Lehmann's bounds on two ¹Σg⁺ levels of Ne₂¹⁸⁺ at R = 0.4 bohr

Two electrons move in the continuum around fixed nuclei: Ne(1) and Ne(2) are a distance R apart, where R = 0.4. In atomic units Ĥ = h₁ + h₂ + 1/r₁₂, with h = −∇²/2 − 10/r_Ne(1) − 10/r_Ne(2). Energies omit the nuclear repulsion, 100/0.4 = 250. The point group is D∞h, of whose rotations about the z axis only multiples of 45° are used to sort the states. In the sector ¹Σg⁺ (totally symmetric), the levels are E₀ ≤ E₁ ≤ …, with each multiplet counted once. Enclose the lowest few together.

Energy bounds are rounded outwards (lower ones and ρ down, upper ones up), and certified gaps are rounded up. The height above E₀ and its percentage come from the printed bounds.

The states of h below −10.1 are counted by the eigenvalues above 1 of its Birman–Schwinger kernel. Expanding that in 1300 Sturmians, with a bound on the rest, shows that eigenvalue number 30 is at most 0.964, so there are only 29: 5×σg + 4×σu + 4×πu + 2×πg + 2×δg + δu + φu. Gaussian orbitals |i⟩ approximate those, and 2×σg + πg + σu + πu more allow for correlation. Bounds on their residuals prove h ≥ Σ eᵢ|i⟩⟨i| − 10.1(1 − P), where P projects on all 36. These are the main ones used below, with their radius about the centre of charge and their e:

orbital | √⟨r²⟩ | e
1σg | 0.236 | −79.625
1σu | 0.265 | −69.577
2σg | 0.562 | −28.854
3σg | 0.41 | −28.577
2σu | 0.64 | −24.514
4σg | 1.1 | −15.100
5σg | 0.93 | −14.888

Without repulsion a configuration has its bare energy, the sum of its e. A state with an electron outside P is only known to lie above −79.625 − 10.1 = −89.725, a ceiling on every bound from these orbitals. Bazley's projection restores part of the repulsion: by Cauchy–Schwarz, 1/r₁₂ is at least the operator that is (Q r₁₂ Q)⁻¹ on a set Q of configurations and 0 elsewhere, so that replacement lowers every level.

Alone in Q, a configuration is lifted by 1/⟨r₁₂⟩, which is less than its true ⟨1/r₁₂⟩, while the others stay at their bare energies. The lowest few are:

sector | configuration | bare | ⟨r₁₂⟩ | bare + 1/⟨r₁₂⟩ | ⟨1/r₁₂⟩
¹Σg⁺ | (1σg)² | −79.625 − 79.625 = −159.250 | 0.3017 | −155.94 | 4.57
¹Σg⁺ | (1σu)² | −69.577 − 69.577 = −139.154 | 0.3320 | −136.14 | 4.62
¹Σg⁺ | 1σg 2σg | −79.625 − 28.854 = −108.479 | 0.5633 | −106.70 | 2.39
¹Σg⁺ | 1σg 3σg | −79.625 − 28.577 = −108.202 | 0.4262 | −105.86 | 3.36
¹Σg⁺ | 1σg 4σg | −79.625 − 15.100 = −94.725 | 1.019 | −93.74 | 1.31
¹Σg⁺ | 1σg 5σg | −79.625 − 14.888 = −94.513 | 0.8916 | −93.39 | 1.60
¹Σg⁺ | 1σu 2σu | −69.577 − 24.514 = −94.091 | 0.6371 | −92.52 | 2.21

That projection supplies a ρ ≤ Eₙ. Take the lowest n Ritz functions ψ of K correlated Gaussians, with upper bounds λ and residuals r = (Ĥ − λ)ψ. If their matrix of (Ĥ − x)(Ĥ − ρ) has k negative eigenvalues, then at least k levels lie between x and ρ, so Eₙ₋ₖ > x. That is Lehmann's bound. Even with half its kinetic energy, h is certified to stay above −135. So with T the electrons' kinetic energy and any s > 0, Ĥ + c ≥ (T + s)/2 for c = 270 + s/2. Dividing the product by Ĥ + c gives a weighted bound, in which (ρ + c)μ takes the place of ‖r‖² when x is near λ, for a certified μ ≥ 2⟨r|(T + s)⁻¹|r⟩. For comparison, "one by one" estimates the gap from applying that to single functions from the top down, each taking as its ρ the better of the result for the level above and Bazley's bound on it.

¹Σg⁺ has 7·8/2 (σg⊗σg) + 5·6/2 (σu⊗σu) + 5·6/2 (πu⊗πu) + 3·4/2 (πg⊗πg) + 2·3/2 (δg⊗δg) + 1·2/2 (δu⊗δu) + 1·2/2 (φu⊗φu) = 69 configurations. With Q made from the lowest orbitals:

orbitals | size of Q | E₀ ≥ | E₁ ≥ | E₂ ≥
1 | 1 | −155.935 | −139.154 | −108.479
2 | 2 | −155.583 | −135.683 | −108.479
4 | 3 | −155.560 | −135.677 | −108.479
5 | 5 | −155.486 | −135.675 | −108.202
7 | 10 | −155.460 | −135.465 | −106.578
13 | 14 | −155.448 | −135.458 | −106.573
17 | 30 | −155.420 | −135.397 | −106.492
29 | 43 | −155.415 | −135.393 | −106.490
31 | 56 | −155.292 | −135.215 | −106.347
36 | 69 | −155.169 | −134.972 | −106.286

Take n = 2, ρ = −106.29, s = 50 and c = 295. In brackets is each Ritz value's gap to its weighted lower bound, with both rounded outwards:

K | λ₀ | λ₁ | seconds
8 | −154.381 (4.206) | −133.825 (8.482) | 0.2
16 | −154.819 (0.512) | −134.388 (0.947) | 0.5
32 | −154.865 (0.064) | −134.437 (0.127) | 1
64 | −154.8716 (0.0049) | −134.4443 (0.0093) | 2.4
128 | −154.87212 (0.00026) | −134.44484 (0.00060) | 8.5
256 | −154.872140 (0.000035) | −134.444869 (0.000095) | 30

At K = 256, the certified gaps compare with the estimates from the matrix's diagonal alone:

level | ‖r‖²/(ρ − λ) | unweighted gap | μ(ρ + c)/(ρ − λ) | weighted gap | one by one
E₀ | 41.9/48.582140 ≈ 0.86 | 0.87 | 8.75×10⁻⁶·188.71/48.582140 ≈ 3.4×10⁻⁵ | 0.000035 | 6.9×10⁻⁵
E₁ | 54.0/28.154869 ≈ 1.9 | 2.0 | 1.40×10⁻⁵·188.71/28.154869 ≈ 9.4×10⁻⁵ | 0.000095 | 9.4×10⁻⁵

level | leading configurations (uncertified) | best enclosure | height above E₀
E₀ | (1σg)² 99% | [−154.872175, −154.872140] | —
E₁ | (1σu)² 98% | [−134.444964, −134.444869] | [20.427176, 20.427306] (±0.00032%)